Weighted clusters for a compass–Heisenberg-type model on the dice lattice, K = (1, 1), J = 0.2

Spins 1/2 with Pauli matrices σ = (X, Y, Z) sit on the infinite dice lattice (the dual of the tiling 3.6.3.6). Its 2D cell has three sites (A, B1, B2), and B2(−1,0) is B2 shifted by (−1,0) cells. Each cell's six bonds form two symmetry classes:
class 1, K₁ = 1: x-bond A–B1; y-bond A–B2 (making three-site paths)
class 2, K₂ = 1: x-bonds A–B2(−1,0), A–B2(0,−1); y-bonds A–B1(1,0), A–B1(0,1) (making one-dimensional strands)
H = Σ K σᵞᵢσᵞⱼ + J Σ σᵢ·σⱼ counts each bond once, with J = 0.2. Here γ is the bond's own axis. Bound the ground-state energy per site, e.

Bounds are rounded outwards (lower ones down, upper ones up). Unless stated otherwise, gaps and percentages come from the printed numbers.

Let k₁, k₂ be the means of ⟨σᵞσᵞ⟩ over each class and c₁, c₂ those of ⟨σ·σ⟩ over each class. Then e = (2/3)k₁ + (4/3)k₂ + (2/15)c₁ + (4/15)c₂. A symmetry that permutes the bonds' axes permutes X, Y and Z with them, by a rotation that includes time reversal if the permutation is odd. One bond is diagonal in Bell states, with levels −1.6, −0.8, 1.2, 1.2. Term by term, e ≥ −2 × 1.6 = −3.2000.

Any state bounds e from above. These repeat a unit along the given cell vectors, perhaps with commuting or disjoint gates on top, so that interval arithmetic can evaluate them on the infinite lattice.
optimized unit | repeated by | e ≤
three unentangled spins | (1,0) (0,1) | −1.4391
three spins with 6 commuting gates exp(−iθSᶻSᶻ), one a bond, in local axes | (1,0) (0,1) | −1.5850
one 15-site cluster | (2,−1) (1,−3) | −1.5501
one 15-site cluster joined by three 4-site and one 3-site gate | (2,−3) (1,1) | −1.5927

For Anderson's cluster bound, spread one cell's total couplings, 2 for k₁, 4 for k₂, 0.4 for c₁ and 0.8 for c₂, over the matching terms in a cluster, to make an operator W. Averaged over its symmetry copies, ⟨W⟩ = 3e in the ground state, so e ≥ λ/3 for its lowest eigenvalue λ. The weights can be tuned, and other terms added with weights that cancel over equivalent places, since neither changes that average. These are six of 49 clusters tried with tuned weights, each the best trade-off of bound and simplicity in its size range, except IV, picked as a weaker contrast:
I, a class-2 bond with three of its seven neighbours: A, B2(−1,0), B1, A(−1,0), B1(0,1)
II, A with its six neighbours: A, B1, B2, B1(1,0), B1(0,1), B2(−1,0), B2(0,−1)
III, A with its six neighbours and two further sites: A, B1, B2(−1,0), B2(0,−1), B2, B1(1,0), B1(0,1), A(−1,0), A(0,−1)
IV, a class-2 square with six of its ten neighbours: A, B1(1,0), A(1,−1), B2(0,−1), A(1,0), A(0,−1), B1, B2, B1(1,−1), B2(1,−1)
V, A with its six neighbours and four further sites: A, B1, B2, B1(1,0), B1(0,1), B2(−1,0), B2(0,−1), A(1,0), A(−1,0), A(0,1), A(0,−1)
VI, A with its six neighbours and six further sites: A, B1, B2, A(1,0), A(−1,0), A(0,1), A(0,−1), B1(1,1), B2(−1,−1), B1(1,0), B1(0,1), B2(−1,0), B2(0,−1)

The table has certified lower bounds on e, with the number of free weights in brackets. The gap is from a row's best bound to the best trial state's energy, relative to that energy's magnitude, 1.5927.
cluster | sites | bonds by class | equal weights | tuned weights | added pair terms | added four-site terms | gap | seconds
I | 5 | 2+3 | −2.0224 | −1.9369 (6) | −1.9061 (15) | −1.9048 (23) | 20% | 0.1
II | 7 | 2+4 | −1.7942 | none free | −1.7024 (1) | none free | 6.9% | 0.2
III | 9 | 4+6 | −1.9546 | −1.7392 (8) | −1.6845 (31) | not run | 5.8% | 1
IV | 10 | 6+8 | −1.8805 | −1.7852 (4) | −1.7628 (10) | not run | 11% | 1
V | 11 | 6+8 | −1.9013 | −1.7059 (4) | −1.6761 (11) | not run | 5.2% | 2
VI | 13 | 6+12 | −1.7756 | −1.6907 (6) | −1.6641 (25) | not run | 4.5% | 23
On VI, tuned weights close 46% of the gap from −1.7756 and added pair terms 15%. The 9 sites of III beat the 10 of IV by 0.0783.

Number the sites of VI from 1 to 13. Each row's terms share its weight evenly.
for | terms | equal weight | mean in a ground state of that W | tuned weight
k₁ | 1–2, 1–3 | 2/3 | −0.473 | 1.1
k₁ | 4–10, 5–12, 6–11, 7–13 | 4/3 | −0.670 | 0.9
k₂ | 1–10, 1–11, 1–12, 1–13 | 4/3 | −0.545 | 3
k₂ | 2–5, 2–7, 3–4, 3–6 | 4/3 | −0.664 | 0.6
k₂ | 4–8, 5–9, 6–8, 7–9 | 4/3 | −0.607 | 0.4
c₁ | 1–2, 1–3 | 2/15 | −1.134 | 0.4
c₁ | 4–10, 5–12, 6–11, 7–13 | 4/15 | −1.542 | 0
c₂ | 1–10, 1–11, 1–12, 1–13 | 4/15 | −1.252 | 0.7
c₂ | 2–5, 2–7, 3–4, 3–6 | 4/15 | −1.403 | 0.1
c₂ | 4–8, 5–9, 6–8, 7–9 | 4/15 | −1.598 | 0
Equal weights let k₂ be −0.664 on 2–5 but −0.545 on the equivalent 1–10. Tuning gives these two terms the weights 0.15 and 0.75, and both means become −0.606 in a mixture of the tuned W's lowest states. With these rounded weights, interval Cholesky factorization proves W ≥ −5.0737, so e ≥ −1.6913. The table's −1.6907 comes from a separate certificate, with the weights tuned to seven decimals.

That optimum still tells apart operators that the lattice makes equivalent. Added terms equalize the sets (a), (b) and (c) in turn, each the best of up to four tried, using three of the 19 further free weights.
set | added terms | mean just before its turn | weight
(a) | X₄X₆, Y₅Y₇ | 0.591 | 0.1
(a) | X₅X₇, Y₄Y₆ | 0.453 | −0.1
(b) | X₂X₁₂, X₂X₁₃, Y₃Y₁₀, Y₃Y₁₁ | 0.565 | 0.62
(b) | X₃X₁₀, X₃X₁₁, Y₂Y₁₂, Y₂Y₁₃ | 0.486 | −0.62
(c) | X₁X₉, Y₁Y₈ | −0.385 | 0.28
(c) | X₄X₁₃, X₆X₁₂, Y₅Y₁₁, Y₇Y₁₀ | −0.515 | −0.28
The ten earlier weights are now 1.6, 0.4, 3.73, 0.37, −0.1, 0.37, 0.03, 0.66, 0.09, 0.05. With this rounding, W ≥ −5.0064, so e ≥ −1.6688, a gain of 0.0225. With unrounded weights, the three steps bring 31%, 42% and 28% of the gain (101% in all, owing to rounding). The table's −1.6641 comes from a separate certificate, with all 25 free weights tuned to seven decimals.

The best lower bound is the table's entry for VI with added pair terms, whose certificate isn't printed. So −1.6641 ≤ e ≤ −1.5927, which is 0.1536 to 0.2250 below the unentangled state's −1.4391. Diagonalizing 12 sites with periods (2,0) (1,−2) gives an uncertified −1.6551.
uncertified mean | optimum of cluster VI | best trial state | difference × coefficient in e
k₁ | −0.5337 | −0.5344 | −0.0005
k₂ | −0.6017 | −0.5672 | 0.0460
c₁ | −1.2292 | −1.1818 | 0.0063
c₂ | −1.2829 | −1.2099 | 0.0195
The last column adds up to 0.0713, which differs from cluster VI's gap of 0.0714 owing to rounding.

Retuning cluster V, without added terms, at other values of J gives these bounds, beside its uncertified means:
J | e ≥ | k₁ | k₂ | c₁ | c₂
−0.4 | −1.2865 | −0.55 | −0.57 | 0.19 | 0.19
−0.2 | −1.2275 | −0.57 | −0.61 | 0.11 | 0.09
0 | −1.2302 | −0.57 | −0.64 | −0.58 | −0.64
0.4 | −2.2177 | −0.57 | −0.60 | −1.25 | −1.31
0.6 | −2.7378 | −0.57 | −0.60 | −1.27 | −1.32
1 | −3.7877 | −0.56 | −0.58 | −1.29 | −1.33
Used as a trial state at another J, the original ground state has energy e + ((2/3)c₁ + (4/3)c₂)(J − 0.2), which can't be below that row's bound. Since e ≤ −1.5927, J = 1 gives (2/3)c₁ + (4/3)c₂ ≥ (−3.7877 + 1.5927)/0.8 ≥ −2.744 and J = 0 gives (2/3)c₁ + (4/3)c₂ ≤ (−1.2302 + 1.5927)/(−0.2) ≤ −1.812.